Bottom of the lowest band, from local energies, in a one-dimensional lattice with a centre of inversion

A particle in the infinite continuum has H = −∇² + V, where

V = −C₁ − 0.8 C₂ + 0.5 C₃ − 0.4 C₄
C₁ = cos x
C₂ = cos 2x
C₃ = cos 3x
C₄ = cos 4x

Here x is the position times the lattice's wave number b, and energies are in units of ħ²b²/2m. Bound the least energy E₀, which is measured from V's mean.

Bounds are rounded outwards (lower ones down, upper ones up). Percentages come from the printed numbers.

Term by term V ≥ −(1×1 + 0.8×1 + 0.5×1 + 0.4×1) = −2.7, and subdividing the cell proves V ≥ v = −1.71. To improve on E₀ ≥ −1.71, write H = (∇ + ∇S)†·(∇ + ∇S) + ε, with S real and periodic. Here ε = V + ∇²S − |∇S|² is the local energy of exp(−S). The first term is nonnegative and annihilates exp(−S), so min ε ≤ E₀ ≤ max ε (Barta).

Build S from C₁, C₂, C₃ and C₄. Each symmetrized wave C below has −∇²C = tC, so its coefficient in ∇Cᵢ·∇Cⱼ is that in CᵢCⱼ times (tᵢ + tⱼ − t)/2.

wave | t | size at most
C₁ | 1 | 1
C₂ | 4 | 1
C₃ | 9 | 1
C₄ | 16 | 1
C₅ = cos 5x | 25 | 1
C₆ = cos 6x | 36 | 1
C₇ = cos 7x | 49 | 1
C₈ = cos 8x | 64 | 1

C₁² = 1/2 + (1/2) C₂, so |∇C₁|² = 1/2 − (1/2) C₂
C₁C₂ = (1/2) C₁ + (1/2) C₃, so ∇C₁·∇C₂ = C₁ − C₃
C₁C₃ = (1/2) C₂ + (1/2) C₄, so ∇C₁·∇C₃ = (3/2) C₂ − (3/2) C₄
C₁C₄ = (1/2) C₃ + (1/2) C₅, so ∇C₁·∇C₄ = 2 C₃ − 2 C₅
C₂² = 1/2 + (1/2) C₄, so |∇C₂|² = 2 − 2 C₄
C₂C₃ = (1/2) C₁ + (1/2) C₅, so ∇C₂·∇C₃ = 3 C₁ − 3 C₅
C₂C₄ = (1/2) C₂ + (1/2) C₆, so ∇C₂·∇C₄ = 4 C₂ − 4 C₆
C₃² = 1/2 + (1/2) C₆, so |∇C₃|² = 9/2 − (9/2) C₆
C₃C₄ = (1/2) C₁ + (1/2) C₇, so ∇C₃·∇C₄ = 6 C₁ − 6 C₇
C₄² = 1/2 + (1/2) C₈, so |∇C₄|² = 8 − 8 C₈

For S = s₁C₁ + s₂C₂ + s₃C₃ + s₄C₄, ε has mean −0.5 s₁² − 2 s₂² − 4.5 s₃² − 8 s₄², and its terms include C₁ times −1 − s₁ − 2 s₁s₂ − 6 s₂s₃ − 12 s₃s₄, C₂ times −0.8 − 4 s₂ + 0.5 s₁² − 3 s₁s₃ − 8 s₂s₄, C₃ times 0.5 − 9 s₃ + 2 s₁s₂ − 4 s₁s₄ and C₄ times −0.4 − 16 s₄ + 3 s₁s₃ + 2 s₂².

The coefficients −1, −0.2, 1/18 and −0.025 would make ∇²S cancel V. Tuned for a term-by-term estimate, S = −0.71 C₁ − 0.11 C₂ + 0.063 C₃ − 0.032 C₄ gives
ε = −0.3023025 − 0.380428 C₁ − 0.00192 C₂ − 0.00168 C₃ + 0.00201 C₄ + 0.0493 C₅ + 0.0460205 C₆ − 0.024192 C₇ + 0.008192 C₈.
The waves add up to at most 0.5138 in size, so E₀ ≥ −0.817.

Tuned for the true minimum, S = −0.88 C₁ − 0.072 C₂ + 0.042 C₃ − 0.021 C₄ gives
ε = −0.409034 − 0.217992 C₁ − 0.026016 C₂ + 0.1748 C₃ − 0.164512 C₄ + 0.055776 C₅ + 0.020034 C₆ − 0.010584 C₇ + 0.003528 C₈.
Subdivision proves −0.593 ≤ ε ≤ 0.09 everywhere.

Since min ε is concave in S, it can be maximized numerically, and then proved by subdivision. The listed waves join S in order of their terms' sizes in the last ε above. The shortfall is measured from the upper end of −0.55654616 ≤ E₀ ≤ −0.55654615, which Ritz's method and a Schur complement give in 56 fully symmetric functions (the ground state is positive, so it has that symmetry).

waves in S | rounded coefficients of C₁, C₂, C₃, C₄ | E₀ ≥ | relative shortfall | time
C₁, C₂, C₃ and C₄ | −0.88, −0.071, 0.041, −0.021 | −0.5916 | 6.3% | 11 ms
+ C₅, C₆ | −1.0, −0.04, 0.05, −0.03 | −0.5593 | 0.49% | 32 ms
+ C₇, C₈ | −1.0, −0.04, 0.05, −0.03 | −0.5579 | 0.24% | 48 ms
+ 8 more from the previous row's ε | −1.0, −0.03, 0.05, −0.03 | −0.5565472 | 0.00019% | 87 ms

Add one wave to C₁, C₂, C₃ and C₄ and optimize again. C₅ with a rounded coefficient of 0.0030 gives E₀ ≥ −0.5633 (removing 81% of the shortfall), C₆ with 0.00069 gives −0.5749 (48%), C₇ with 0.00027 gives −0.5820 (27%) and C₈ with 0.00012 gives −0.5879 (11%).

Second-order perturbation theory gives −1²×(1/2)/1 − 0.8²×(1/2)/4 − 0.5²×(1/2)/9 − 0.4²×(1/2)/16 ≈ −0.5989, which is provably too low, by about 7.6% of |E₀|.